Choosing N-representability conditions beyond P, Q and G: 6 electrons in 6 orbitals of maleic anhydride with its C4–H9 bond stretched to 1.65 Å

Maleic anhydride (C₄H₂O₃, SMILES O=C1C=CC(=O)O1, with its heavy atoms numbered from the left), with its C4–H9 bond stretched from 1.07 to 1.65 Å. Bond lengths in Å: C2–C3 1.49; C3–C4 1.33. We keep 6 electrons in 6 localized RHF/6-31G orbitals, and freeze the other 44. Filled in the mean field: 1 = σ(C2–C3), 2 = σ(C4–H9), 3 = π(C3–C4). Empty: 4 = π*(C3–C4), 5 = σ*(C4–H9), 6 = σ*(C2–C3).

H = Σ h_pq E_pq + ½ Σ (pq|rs)(E_pq E_rs − δ_qr E_ps), where E_pq = a_p†a_q + b_p†b_q, and a and b annihilate up and down electrons. Our bounds are for this finite model, defined by these rounded integrals, with h_pq = h_qp, (pq|rs) = (qp|rs) = (rs|pq) and all others zero. Repulsion integrals under 5 were replaced by their mean field. All energies are in millihartree.
h11 = −2770, h22 = −2187, h33 = −2311, h44 = −2062, h55 = −1770, h66 = −1733, h12 = 96, h15 = −11, h16 = 145, h25 = −283, h26 = −15, h34 = −12, h56 = −19
(11|11) = 712, (11|22) = 211, (11|33) = 381, (11|44) = 392, (11|55) = 211, (11|66) = 644, (22|22) = 544, (22|33) = 325, (22|44) = 356, (22|55) = 534, (22|66) = 217, (33|33) = 436, (33|44) = 456, (33|55) = 316, (33|66) = 381, (44|44) = 501, (44|55) = 348, (44|66) = 399, (55|55) = 572, (55|66) = 215, (66|66) = 632
(13|13) = 22, (14|14) = 20, (15|15) = 5, (16|16) = 152, (23|23) = 15, (24|24) = 23, (25|25) = 164, (34|34) = 135, (35|35) = 10, (36|36) = 13, (45|45) = 17, (46|46) = 18
(11|12) = −18, (11|15) = 38, (11|16) = 18, (11|25) = 45, (11|26) = 22, (11|34) = 101, (11|56) = 7, (22|12) = 7, (22|15) = −20, (22|16) = −26, (22|25) = 28, (22|26) = −22, (22|34) = −94, (22|56) = −13, (33|12) = −14, (33|16) = −61, (33|25) = 88, (33|56) = −10, (44|12) = −14, (44|16) = −79, (44|25) = 106, (44|56) = −15, (55|12) = 9, (55|15) = −23, (55|16) = −24, (55|25) = −14, (55|26) = −21, (55|34) = −91, (55|56) = −11, (66|12) = −16, (66|15) = 33, (66|25) = 47, (66|26) = 21, (66|34) = 101, (66|56) = 5
(12|16) = 8, (12|25) = −12, (12|34) = −5, (13|14) = 19, (13|36) = −11, (13|46) = −17, (14|36) = −13, (14|46) = −18, (15|16) = 6, (15|25) = 8, (15|34) = 11, (16|25) = −7, (16|34) = −38, (16|56) = 14, (23|24) = −18, (23|35) = 11, (23|45) = −14, (24|35) = −13, (24|45) = 18, (25|34) = −42, (25|56) = −13, (26|34) = 13, (34|56) = 5, (35|45) = −12, (36|46) = 14

How cheaply can we bound the energy E of the lowest singlet to within 2? The variational 2-RDM (two-electron reduced density matrix) lower bound, or bootstrap, is a semidefinite program. Its unknowns are the one- and two-body moments (expectation values), and it minimizes ⟨H⟩ under conditions that the true state meets. The moments that it finds, the minimizer, need not be those of any state. They can be taken real, and averaged over spin rotations and the changes of orbitals' signs that leave H unchanged. We start with the sum rules ⟨N⟩ = 6, ⟨E_pq N⟩ = 6⟨E_pq⟩ and ⟨S²⟩ = 0, and with ⟨O†O⟩ ≥ 0 for every O that removes two electrons (the P condition), adds two (Q) or moves one (G). At each step we try further conditions, going on to larger ones, up to a limit, if none gains much. We shortlist them by their results, and from that list keep the cheapest that meets the target, or else the cheapest that gains at least half as much as the best.

For orbital 1, say, α1 = a1†a1, β1 = b1†b1, α1′ = 1 − α1, n1 = E11, m1 = 2 − n1, S1 is its spin, and z1, s1 and d1 project on zero, single and double occupation. A configuration lists the number of electrons in each orbital. The upper bound comes from a truncated configuration-interaction (CI) trial state, here CI with a fixed number of electrons in each group of orbitals (2 in {1,6}, 2 in {2,5}, 2 in {3,4}), at −9323.43. Its main configurations, with their weights rounded down, are 222000 92.3%, 202020 3.3%, 220200 2.9%, 022002 0.50%, 211110 0.49%, 121101 0.14%. We build several such states with the help of full CI, which is affordable here, and pick one with a small error. Full CI also guides the search, by showing how much is left to gain. Numbers are computed in floating point unless they are called proved. Proved bounds are rounded outwards. Unproved energies and gains can be off by 1 in their last digit, as we round them so that they add up. Working uses the printed numbers, an expectation value given without working uses the unrounded moments, and a 0 may be a small number rounded.

Step 1. P, Q and G give −9331.25, which leaves a gap of 7.82. We show a few of the moments, rounded, in units of 10⁻⁴. We mostly pick ones that differ a lot from the trial state's, or that a test below depends on.
moment | meaning | trial state | minimizer
d5 | σ*(C4–H9) doubly occupied | 349 | 399
z2 | σ(C4–H9) empty | 349 | 396
m2n4 | holes in σ(C4–H9) times electrons in π*(C3–C4) | 102 | 298
n4n5 | electrons in π*(C3–C4) times electrons in σ*(C4–H9) | 102 | 291
S2·S4 | spin correlation of σ(C4–H9) and π*(C3–C4) | 5 | 18
E32E54 | electrons from σ(C4–H9) to π(C3–C4) and from π*(C3–C4) to σ*(C4–H9) | 491 | 653
E52E43 | electrons from σ(C4–H9) to σ*(C4–H9) and from π(C3–C4) to π*(C3–C4) | 856 | 1085
Against the trial state, the minimizer changes the terms of H that move no electrons by +9.5. Among the others, it saves most on moving two electrons from σ(C4–H9) and π(C3–C4) to π*(C3–C4) and σ*(C4–H9) (−2.4), then a pair from σ(C4–H9) to σ*(C4–H9) (−2.2), then two electrons from σ(C4–H9) and π(C3–C4) to π*(C3–C4) and σ*(C2–C3) (−2.1).
With K = n4 + n5 + n6 electrons excited, ⟨K(K − 1)⟩/⟨K⟩ would be 1 for double excitations alone. It is 1.09 in the trial state and 1.59 in the minimizer, whose excitations come in larger bunches.

To find the numbered tests, we scan thousands of simple inequalities at the minimizer, and pick a few that it breaks, favouring short ones with a large estimated gain.

Erdahl's T2 condition is ⟨O†O + OO†⟩ ≥ 0 for any sum O of products of a creator followed by two annihilators. The three-body terms cancel.
(1) This tests the amplitude for moving two electrons from σ(C4–H9) and π*(C3–C4) to π(C3–C4) and σ*(C4–H9) with the T2 operators u = b5†a2a5, v = b4†a3a5 and w = b5†a3a4, writing (u,v) for ⟨u†v + vu†⟩.
(u,u) = ⟨α2α5β5′ + α2′α5′β5⟩ = ⟨½ n5 − d5 + ⅔ S2·S5⟩ = ½(822) − 399 + ⅔(−13) ≈ 3.3
(v,v) = ⟨α3β4′α5 + α3′β4α5′⟩ = ⟨½ n5 + ¼ m3n4 − ¼ m3n5 − ¼ n4n5 + ⅓ S3·S4 + ⅓ S3·S5 + ⅓ S4·S5⟩ = ½(822) + ¼(1437) − ¼(282) − ¼(291) + ⅓(−33) + ⅓(17) + ⅓(−21) ≈ 615
(w,w) = ⟨α3α4β5′ + α3′α4′β5⟩ = ⟨½ n4 − ¼ m3n4 + ¼ m3n5 − ¼ n4n5 + ⅓ S3·S4 + ⅓ S3·S5 + ⅓ S4·S5⟩ = ½(743) − ¼(1437) + ¼(282) − ¼(291) + ⅓(−33) + ⅓(17) + ⅓(−21) ≈ −2.3, which is already impossible
(u,v) = ⟨−a3†b5†b4a2⟩ = ⟨−⅓ E32E54 − ⅙ E52E34⟩ = −⅓(653) − ⅙(−364) = −157
(u,w) = ⟨a2†a5†a4a3⟩ = ⟨⅙ E23E54 − ⅙ E53E24⟩ = ⅙(22) − ⅙(21) ≈ 0.2
(v,w) = ⟨−a5†b5†b4a4⟩ = ⟨−½ E54²⟩ = −½(56) = −28
For O = 4u + v + w, (O,O) = 16(3.3) + 615 + (−2.3) + 8(−157) + 8(0.2) + 2(−28) ≈ −645, which is impossible. The trial state gives 55.

(2) The spin of π*(C3–C4) can couple to σ(C4–H9) only while that holds one electron, and S2·S4 is −¾ in a singlet and ¼ in a triplet. So S2·S4 ≤ ¼ s2.
⟨¼ s2 − S2·S4⟩ = ¼(25) − 18 = −11.75, which is impossible. The trial state gives 8.6.

T1 is like T2, but for products of three annihilators. T2′ extends T2 by letting each of its two squares add its own single annihilators, on any of the same orbitals, to O. Braces limit O to some orbitals. Three sets in braces give the orbitals for each of O's three factors. Doublet or quartet limits O to that spin. We can ask that a few orbitals have a positive reduced density matrix, with only the electron numbers and spins that the other orbitals can complete. Its higher moments are new unknowns, shared with any other condition on those orbitals.
A condition's cost is its number of Lagrange multipliers: one for an equation or inequality, and r(r + 1)/2 for each spin block with r rows, which makes 2034 for P, Q and G. Its least eigenvalue is that of its matrix at the current minimizer, in the moments' units, with a row for each distinct product of operators. Its gain is the rise in the bound when we add it and solve again. A density matrix has a row for each allowed state. Higher moments are chosen to make the least eigenvalue as large as possible, even where kept conditions share them.
To search for good orbitals for a type of condition, we estimate the gains of many choices, solve with up to three of the most promising, and list the best. Other candidates may just take the orbitals of a numbered test. In all we solve with 19 conditions, and list 9.
condition | cost | least eigenvalue | gain
(1) with any coefficients | 6 | −36 | 1.21
(2) for every choice of orbitals | 30 | – | 0.16
quartet T2 on {3,4,5} | 45 | −33 | 0.39
quartet T1 on {1,2,3,4,5} | 55 | −7.8 | 0.35
T2′ on {3,4}†{2}{5} | 81 | −16 | 0.17
T2 on {4,5}†{2,3}{4,5} | 172 | −57 | 1.48
T2 on {3,4}†{1,2,5}{1,2,5} | 192 | −65 | 1.84
T1 on {2,3,4,5} | 220 | −60 | 2.36
density matrices of all pairs | 225 | −6.0 | 0.19
We keep (1) with any coefficients, and the gap falls to 6.61.

Step 2.
moment | meaning | trial state | minimizer
z2 | σ(C4–H9) empty | 349 | 382
m2m3 | holes in σ(C4–H9) times holes in π(C3–C4) | 102 | 340
m2n6 | holes in σ(C4–H9) times electrons in σ*(C2–C3) | 10 | 180
n5n6 | electrons in σ*(C4–H9) times electrons in σ*(C2–C3) | 10 | 174
E52E43 | electrons from σ(C4–H9) to σ*(C4–H9) and from π(C3–C4) to π*(C3–C4) | 856 | 1087
⟨K(K − 1)⟩/⟨K⟩ is 1.57, against 1.09 in the trial state.

(3) An odd number of electrons in σ(C2–C3), σ*(C4–H9) and σ*(C2–C3) leaves a net spin. With Y = m1 + n5 − n6 − 1 and T = S1 + S5 + S6, Y + 2Tz is odd, so its square is at least 1, and averaging over rotations gives 3Y² + 4T² ≥ 3.
⟨Y²⟩ = ⟨1 − m1 − n5 + 3 n6 + 2 z1 + 2 d5 + 2 d6 + 2 m1n5 − 2 m1n6 − 2 n5n6⟩ = 10000 − 154 − 823 + 3(149) + 2(71) + 2(369) + 2(71) + 2(126) − 2(288) − 2(174) = 9820
⟨T²⟩ = ⟨¾ s1 + ¾ s5 + ¾ s6 + 2 S1·S5 + 2 S1·S6 + 2 S5·S6⟩ = ¾(12) + ¾(84) + ¾(8) + 2(−10) + 2(−4) + 2(1) = 52
⟨3Y² + 4T² − 3⟩ = 3(9820) + 4(52) − 30000 = −332, which is impossible. The trial state gives 51.

(4) W = S2·S3 − S2·S4 vanishes unless σ(C4–H9) has an unpaired electron. If only orbital 3 has one too, W ≥ −¾, and if only 4 has, W ≥ −¼. If both have, W is 0 in the quartet and ±½√3 in the doublets. So, rounding down, W ≥ −⅞ s2.
⟨⅞ s2 + S2·S3 − S2·S4⟩ = ⅞(41) + (−41) − 21 ≈ −26.1, which is impossible. The trial state gives 6.8. Mixing in 26.1/32.9 ≈ 79% of the trial state would repair it, so alone it can close at most that much of the gap.

We solve with 17 conditions, and list 10.
condition | cost | least eigenvalue | gain
(4) alone | 1 | – | 0.05
quartet T2 on {2,3,4} | 45 | −31 | 0.29
T2′ on {2}†{3}{1,2} | 58 | −11 | 0.06
(3) for every choice of orbitals | 60 | – | 0.28
density matrix of {1,5,6} | 105 | −1.9 | 0.58
(4) for every choice of orbitals | 120 | – | 0.07
quartet T1 | 210 | −18 | 0.72
T1 on {2,3,4,5} | 220 | −48 | 1.15
T1 on {1,2,5,6} | 220 | −38 | 1.35
T2 on {2,3,4,5}†{5}{2,4,5} | 246 | −43 | 0.69
We keep quartet T1, and the gap falls to 5.89.

Step 3.
moment | meaning | trial state | minimizer
m2m3 | holes in σ(C4–H9) times holes in π(C3–C4) | 102 | 276
m2n6 | holes in σ(C4–H9) times electrons in σ*(C2–C3) | 10 | 167
n5n6 | electrons in σ*(C4–H9) times electrons in σ*(C2–C3) | 10 | 165
E32E54 | electrons from σ(C4–H9) to π(C3–C4) and from π*(C3–C4) to σ*(C4–H9) | 491 | 633
E52E43 | electrons from σ(C4–H9) to σ*(C4–H9) and from π(C3–C4) to π*(C3–C4) | 856 | 1087
⟨K(K − 1)⟩/⟨K⟩ is 1.56, against 1.09 in the trial state.

(5) This tests the amplitude for moving two electrons from σ(C4–H9) and π*(C3–C4) to π(C3–C4) and σ*(C4–H9) with the T2 operators u = E24a3, v = E23a4, w = E54a4 and x = E42a3.
(u,u) = ⟨m3 − ½ m2m3 + ½ m2n4 − ½ m3n4 − 2 S2·S4⟩ = 11
(v,v) = ⟨m3 − ½ m2m3 + ½ m2n4 − ½ m3n4 − 2 S2·S3⟩ = 113
(w,w) = ⟨½ n5 + d4 − ½ n4n5⟩ = 623
(x,x) = ⟨2 − m2 − m3 − n4 + ½ m2m3 + ½ m2n4 + ½ m3n4 − 2 S2·S4⟩ = 18691
(u,v) = ⟨−½ m3 + ¼ m2m3 − ¼ m2n4 + ¼ m3n4 + S2·S3 + S2·S4 − S3·S4⟩ = −25
(u,w) = ⟨−½ E32E54 − ½ E52E34⟩ = −133
(u,x) = ⟨E42²⟩ = −830
(v,w) = ⟨½ E32E54⟩ = 316
(v,x) = ⟨−½ E42²⟩ = 415
(w,x) = 0
For O = 18u − 16v + 11w + x, (O,O) = 324(11) + 256(113) + 121(623) + 18691 − 576(−25) + 396(−133) + 36(−830) − 352(316) − 32(415) + 22(0) = −66094, which is impossible. The trial state gives 25077.

We solve with 14 conditions, and list 7.
condition | cost | least eigenvalue | gain
(5) with any coefficients | 10 | −96 | 0.78
quartet T2 on {1,5,6} | 45 | −14 | 0.36
T2′ on {2}†{3}{2,5} | 58 | −8.4 | 0.06
T1 on {2,3,4,5} | 220 | −49 | 1.28
T1 on {1,2,5,6} | 220 | −29 | 0.87
T2 on {2,4,5}†{2,4}{3,4} | 276 | −47 | 1.16
T2 on {2,4,5}†{3,4}{4,5} | 276 | −42 | 0.85
We keep (5) with any coefficients, and the gap falls to 5.11.

Step 4.
moment | meaning | trial state | minimizer
m1m2 | holes in σ(C2–C3) times holes in σ(C4–H9) | 10 | 145
m2m3 | holes in σ(C4–H9) times holes in π(C3–C4) | 102 | 192
m2n6 | holes in σ(C4–H9) times electrons in σ*(C2–C3) | 10 | 158
n4n6 | electrons in π*(C3–C4) times electrons in σ*(C2–C3) | 23 | 106
E52E43 | electrons from σ(C4–H9) to σ*(C4–H9) and from π(C3–C4) to π*(C3–C4) | 856 | 1092
Against the trial state, the minimizer changes the terms of H that move no electrons by +6.8. Among the others, it saves most on moving two electrons from σ(C4–H9) and π(C3–C4) to π*(C3–C4) and σ*(C4–H9) (−2.0), then a pair from σ(C2–C3) to σ*(C2–C3) (−1.7), then a pair from σ(C4–H9) to π*(C3–C4) (−1.3).
⟨K(K − 1)⟩/⟨K⟩ is 1.42, against 1.09 in the trial state.

(6) This tests the amplitude for moving two electrons from σ(C2–C3) and π*(C3–C4) to π(C3–C4) and σ*(C2–C3) with the T2 operators u = a4†a1a6, v = b1†a1b3 and w = b3†a1b1.
(u,u) = ⟨α1α4′α6 + α1′α4α6′⟩ = ⟨½ n6 + ¼ m1n4 − ¼ m1n6 − ¼ n4n6 − ⅓ S1·S4 + ⅓ S1·S6 − ⅓ S4·S6⟩ = ½(151) + ¼(116) − ¼(288) − ¼(106) − ⅓(11) + ⅓(−4) − ⅓(−6) = 3
(v,v) = ⟨α1β1′β3 + α1′β1β3′⟩ = ⟨½ m1 − z1 − ⅔ S1·S3⟩ = ½(157) − 72 − ⅔(−8) ≈ 11.8
(w,w) = ⟨α1β1β3′ + α1′β1′β3⟩ = ⟨½ m3 + z1 − ½ m1m3⟩ = ½(700) + 72 − ½(99) = 372.5
(u,v) = ⟨a6†b1†b3a4⟩ = ⟨⅓ E13E64 + ⅙ E63E14⟩ = ⅓(12) + ⅙(12) = 6
(u,w) = ⟨a6†b3†b1a4⟩ = ⟨⅓ E31E64 + ⅙ E61E34⟩ = ⅓(258) + ⅙(−139) ≈ 63
(v,w) = 0
For O = 7u − 2v − w, (O,O) = 49(3) + 4(11.8) + 372.5 − 28(6) − 14(63) + 4(0) ≈ −483, which is impossible. The trial state gives 142. So alone it can close at most 483/625 ≈ 77% of the gap.

(7) An odd number of electrons in σ(C4–H9), π(C3–C4) and π*(C3–C4) leaves a net spin. With Y = m2 − m3 + n4 − 1 and T = S2 + S3 + S4, Y + 2Tz is odd, so 3Y² + 4T² ≥ 3.
⟨Y²⟩ = ⟨1 − m2 + 3 m3 − n4 + 2 z2 + 2 z3 + 2 d4 − 2 m2m3 + 2 m2n4 − 2 m3n4⟩ = 10000 − 811 + 3(700) − 708 + 2(366) + 2(309) + 2(321) − 2(192) + 2(185) − 2(1330) = 9899
⟨T²⟩ = ⟨¾ s2 + ¾ s3 + ¾ s4 + 2 S2·S3 + 2 S2·S4 + 2 S3·S4⟩ = ¾(78) + ¾(83) + ¾(66) + 2(−49) + 2(−1) + 2(−20) ≈ 30
⟨3Y² + 4T² − 3⟩ = 3(9899) + 4(30) − 30000 = −183, which is impossible. The trial state gives 51.

We solve with 29 conditions, and list 12. From a long list like this one we also drop some at random, but never the best of all.
condition | cost | least eigenvalue | gain
(6) alone | 1 | – | 0.23
quartet T1 on {1,2,3,4,5} | 55 | 0 | 0.00
T2′ on {2,5}†{3}{4} | 81 | −7.9 | 0.08
density matrix of {2,3,4} | 105 | −1.1 | 0.23
T2 on {1,6}†{1,6}{3,4} | 172 | −25 | 0.64
T1 on {1,3,4,6} | 220 | −20 | 0.91
T1 on {2,3,4,5} | 220 | −30 | 0.51
density matrices of {1,5,6}, {2,3,4}, {2,5,6} and {3,4,5} | 420 | −2.3 | 0.44
quartet T2 on {1,3,4,5,6}†{1,4,6}{3,4,6} | 465 | −20 | 0.77
T2 on {1,6}†{1,3,4}{3,4,6} | 484 | −25 | 0.64
T1 on {1,2,3,4,6} | 875 | −23 | 1.46
T2′ on {1,3,4,6}†{1,6}{1,3,4,6} | 1806 | −32 | 0.96
We keep T1 on {1,3,4,6}, and the gap falls to 4.20.

Step 5.
moment | meaning | trial state | minimizer
m1n5 | holes in σ(C2–C3) times electrons in σ*(C4–H9) | 10 | 165
m2m3 | holes in σ(C4–H9) times holes in π(C3–C4) | 102 | 196
m2n6 | holes in σ(C4–H9) times electrons in σ*(C2–C3) | 10 | 173
E23E54 | electrons from π(C3–C4) to σ(C4–H9) and from π*(C3–C4) to σ*(C4–H9) | 0 | 66
E52E43 | electrons from σ(C4–H9) to σ*(C4–H9) and from π(C3–C4) to π*(C3–C4) | 856 | 1069
⟨K(K − 1)⟩/⟨K⟩ is 1.44, against 1.09 in the trial state.

(8) This tests the amplitude for moving two electrons from π(C3–C4) and π*(C3–C4) to σ(C4–H9) and σ*(C4–H9) with the T2 operators u = b2†a3a4, v = b2†a2a5 and w = b4†a4a5.
(u,u) = ⟨β2′α3α4 + β2α3′α4′⟩ = ⟨½ m3 − ¼ m2m3 + ¼ m2n4 − ¼ m3n4 + ⅓ S2·S3 + ⅓ S2·S4 + ⅓ S3·S4⟩ = ½(694) − ¼(196) + ¼(196) − ¼(1309) + ⅓(−45) + ⅓(−1) + ⅓(−19) ≈ −1.9, which is already impossible
(v,v) = ⟨α2β2′α5 + α2′β2α5′⟩ = ⟨½ m2 − z2 + ⅔ S2·S5⟩ = ½(808) − 372 + ⅔(−14) ≈ 22.7
(w,w) = ⟨α4β4′α5 + α4′β4α5′⟩ = ⟨½ n4 − d4 + ⅔ S4·S5⟩ = ½(702) − 313 + ⅔(−29) ≈ 18.7
(u,v) = ⟨a2†a5†a4a3⟩ = ⟨⅙ E23E54 − ⅙ E53E24⟩ = ⅙(66) − ⅙(−9) = 12.5
(u,w) = ⟨a5†b2†b4a3⟩ = ⟨⅙ E23E54 + ⅓ E53E24⟩ = ⅙(66) + ⅓(−9) = 8
(v,w) = ⟨−a2†b4†b2a4⟩ = ⟨⅔ S2·S4⟩ = ⅔(−1) ≈ −0.7
For O = 4u − 2v − w, (O,O) = 16(−1.9) + 4(22.7) + 18.7 − 16(12.5) − 8(8) + 4(−0.7) ≈ −188, which is impossible. The trial state gives 139.

We solve with 14 conditions, and list 6.
condition | cost | least eigenvalue | gain
T2 on {2,4}†{4,5}{2,3,4} | 308 | −10 | 0.15
T2 on {1,2,5}†{2,3}{4,5} | 378 | −14 | 0.24
T2′ on {2,3,5}†{2,3}{3,4} | 480 | −22 | 0.26
density matrix of {2,3,4,5} | 860 | −0.99 | 0.75
T1 on {1,2,3,4,5} | 875 | −36 | 0.85
quartet T2 on {1,2,3,4,5} | 1275 | −29 | 0.71
We keep the density matrix of {2,3,4,5}, and the gap falls to 3.45.

Step 6.
moment | meaning | trial state | minimizer
m1m2 | holes in σ(C2–C3) times holes in σ(C4–H9) | 10 | 168
m1n5 | holes in σ(C2–C3) times electrons in σ*(C4–H9) | 10 | 176
n4n6 | electrons in π*(C3–C4) times electrons in σ*(C2–C3) | 23 | 92
E41E24 | electrons from σ(C2–C3) to π*(C3–C4) and from π*(C3–C4) to σ(C4–H9) | 0 | 40
E62E43 | electrons from σ(C4–H9) to σ*(C2–C3) and from π(C3–C4) to π*(C3–C4) | 0 | −424
⟨K(K − 1)⟩/⟨K⟩ is 1.39, against 1.09 in the trial state.

(9) This tests the amplitude for moving an electron from σ(C2–C3) to σ(C4–H9) with the T2 operators u = E41a6, v = E42a6 and w = E31a1.
(u,u) = ⟨n6 + ½ m1n4 − ½ m1n6 − ½ n4n6 − 2 S1·S4⟩ = 139 + ½(98) − ½(257) − ½(92) − 2(4) = 5.5
(v,v) = ⟨n6 + ½ m2n4 − ½ m2n6 − ½ n4n6 − 2 S2·S4⟩ = 139 + ½(159) − ½(166) − ½(92) − 2(6) = 77.5
(w,w) = ⟨½ m3 + z1 − ½ m1m3⟩ = ½(690) + 62 − ½(91) = 361.5
(u,v) = ⟨½ E21n6 + E41E24⟩ = ½(−15) + 40 = 32.5
(u,w) = ⟨−½ E31E64 − ½ E61E34⟩ = −½(204) − ½(−143) = −30.5
(v,w) = 0
For O = 9u − 3v + w, (O,O) = 81(5.5) + 9(77.5) + 361.5 − 54(32.5) + 18(−30.5) − 6(0) = −799.5, which is impossible. The trial state gives 1476. So alone it can close at most 799.5/2275.5 ≈ 35% of the gap.

We solve with 18 conditions, and list 9.
condition | cost | least eigenvalue | gain
(9) alone | 1 | – | 0.02
T2 on {3,4}†{1,6}{1,2,6} | 157 | −6.4 | 0.10
density matrices of all pairs | 225 | 0.33 | 0.00
T1 on {1,2,4,5,6} | 875 | −24 | 0.54
T1 on {1,2,3,4,5} | 875 | −18 | 0.18
quartet T2 on {1,2,3,4,6} | 1275 | −13 | 0.32
T2′ on {1,2,5,6}†{2,5}{1,2,5,6} | 1806 | −34 | 0.26
T2′ on {1,2,5,6}†{2,5,6}{1,2,5,6} | 2646 | −37 | 0.35
all of T1 | 2695 | −28 | 1.01
We keep T1 on {1,2,4,5,6}, and the gap falls to 2.91.

Step 7.
moment | meaning | trial state | minimizer
d4 | π*(C3–C4) doubly occupied | 307 | 310
m1n5 | holes in σ(C2–C3) times electrons in σ*(C4–H9) | 10 | 101
n5n6 | electrons in σ*(C4–H9) times electrons in σ*(C2–C3) | 10 | 83
E32E54 | electrons from σ(C4–H9) to π(C3–C4) and from π*(C3–C4) to σ*(C4–H9) | 491 | 522
E62E43 | electrons from σ(C4–H9) to σ*(C2–C3) and from π(C3–C4) to π*(C3–C4) | 0 | −398
Against the trial state, the minimizer changes the terms of H that move no electrons by +4.24. Among the others, it saves most on moving two electrons from σ(C4–H9) and π(C3–C4) to π*(C3–C4) and σ*(C2–C3) (−1.03), then an electron from σ(C2–C3) to σ(C4–H9) (−0.84), then a pair from σ(C4–H9) to σ*(C4–H9) (−0.82).
⟨K(K − 1)⟩/⟨K⟩ is 1.27, against 1.09 in the trial state.

(10) This tests the amplitude for moving two electrons from σ(C4–H9) and π*(C3–C4) to π(C3–C4) and σ*(C4–H9) with the T2 operators u = b4†a3a4, v = b5†a2a4, w = b6†a1a4 and x = b6†a3a6.
(u,u) = ⟨α3α4β4′ + α3′α4′β4⟩ = ⟨½ n4 − d4 + ⅔ S3·S4⟩ = 26
(v,v) = ⟨α2α4β5′ + α2′α4′β5⟩ = ⟨½ n4 − ¼ m2n4 + ¼ m2n5 − ¼ n4n5 + ⅓ S2·S4 + ⅓ S2·S5 + ⅓ S4·S5⟩ = 640
(w,w) = ⟨α1α4β6′ + α1′α4′β6⟩ = ⟨½ n4 − ¼ m1n4 + ¼ m1n6 − ¼ n4n6 + ⅓ S1·S4 + ⅓ S1·S6 + ⅓ S4·S6⟩ = 364
(x,x) = ⟨α3α6β6′ + α3′α6′β6⟩ = ⟨½ n6 − d6 + ⅔ S3·S6⟩ = 12
(u,v) = ⟨−a3†b5†b4a2⟩ = ⟨−⅓ E32E54 − ⅙ E52E34⟩ = −120
(u,w) = ⟨−a3†b6†b4a1⟩ = ⟨−⅓ E31E64 − ⅙ E61E34⟩ = −43
(u,x) = ⟨−a4†b6†b4a6⟩ = ⟨⅔ S4·S6⟩ = −6
(v,w) = ⟨−a2†b6†b5a1⟩ = ⟨−⅓ E21E65 − ⅙ E61E25⟩ = 6
(v,x) = 0
(w,x) = ⟨a3†a6†a4a1⟩ = ⟨⅙ E31E64 − ⅙ E61E34⟩ = 55
For O = 16u + 3v + 2w − x, (O,O) = 256(26) + 9(640) + 4(364) + 12 + 96(−120) + 64(−43) − 32(−6) + 12(6) − 6(0) − 4(55) = −344, which is impossible. The trial state gives 460. So alone it can close at most 344/804 ≈ 43% of the gap.

We solve with 12 conditions, and list 8.
condition | cost | least eigenvalue | gain
(10) alone | 1 | – | 0.03
density matrices of all pairs | 225 | 0.39 | 0.00
T2 on {4,5,6}†{4,6}{1,2,3} | 837 | −4.0 | 0.06
T2′ on {1,4,5,6}†{4}{1,2,3,6} | 1126 | −2.6 | 0.07
quartet T2 on {1,2,3,4,6} | 1275 | −5.3 | 0.19
density matrices of {1,2,3,4} and {1,3,4,6} | 1720 | −0.27 | 0.39
all of T1 | 2695 | −11 | 0.47
T2′ on {1,2,4,5}†{1,2,3,4}{1,2,3,4,5,6} | 11466 | −18 | 0.51
We keep the density matrices of {1,2,3,4} and {1,3,4,6}, and the gap falls to 2.52.

Step 8.
moment | meaning | trial state | minimizer
m1m2 | holes in σ(C2–C3) times holes in σ(C4–H9) | 10 | 90
m1n5 | holes in σ(C2–C3) times electrons in σ*(C4–H9) | 10 | 100
m2n6 | holes in σ(C4–H9) times electrons in σ*(C2–C3) | 10 | 89
E21 | an electron from σ(C2–C3) to σ(C4–H9) | 0 | −61
E62E43 | electrons from σ(C4–H9) to σ*(C2–C3) and from π(C3–C4) to π*(C3–C4) | 0 | −344

We solve with 8 conditions, and list 6.
condition | cost | least eigenvalue | gain
density matrices of all pairs | 225 | 0.23 | 0.00
density matrix of {1,2,5,6} | 860 | −0.46 | 0.33
all of T1 | 2695 | −5.0 | 0.17
T2′ on {1,2,3,4,5}†{3,4}{1,2,3,4} | 2810 | −1.1 | 0.00
T2′ on {1,2,3,5,6}†{3,4}{1,2,3,4,5,6} | 7363 | −9.0 | 0.28
T2′ on {1,2,4,5}†{1,2,3,4}{1,2,3,4,5,6} | 11466 | −13 | 0.26
We keep the density matrix of {1,2,5,6}, and the gap falls to 2.19.

We stop here, at our limit of eight steps.

These eight additions cost 4761, and fall short of the target. Leaving out each addition in turn would lose 0.00, 0.02, 0.00, 0.00, 0.51, 0.00, 0.36 and 0.33. For comparison, P, Q and G would leave 2.52 with all of T1 at a cost of 2695, or 1.87 with all of T2′ at a cost of 30201.

For the conditions that we kept, the Lagrange multipliers write H as a constant plus terms with nonnegative expectation values (a sum-of-squares certificate, too long to print). Rounding them and the trial state, checking in exact arithmetic and rounding the result outwards proves −9325.63 ≤ E ≤ −9323.43.
Evaluating the certificate in the trial state shows where the remaining gap is, rounded so as to add up: 0.13 in P, 0.05 in Q, 0.63 in G, 0.12 in quartet T1, 0.24 in the density matrix of {2,3,4,5}, 0.31 in the density matrices of {1,2,3,4} and {1,3,4,6} and 0.71 in the density matrix of {1,2,5,6}. The other conditions have under 0.01 each. Full CI gives −9325.17, so 1.74 of the gap is the trial state's own error.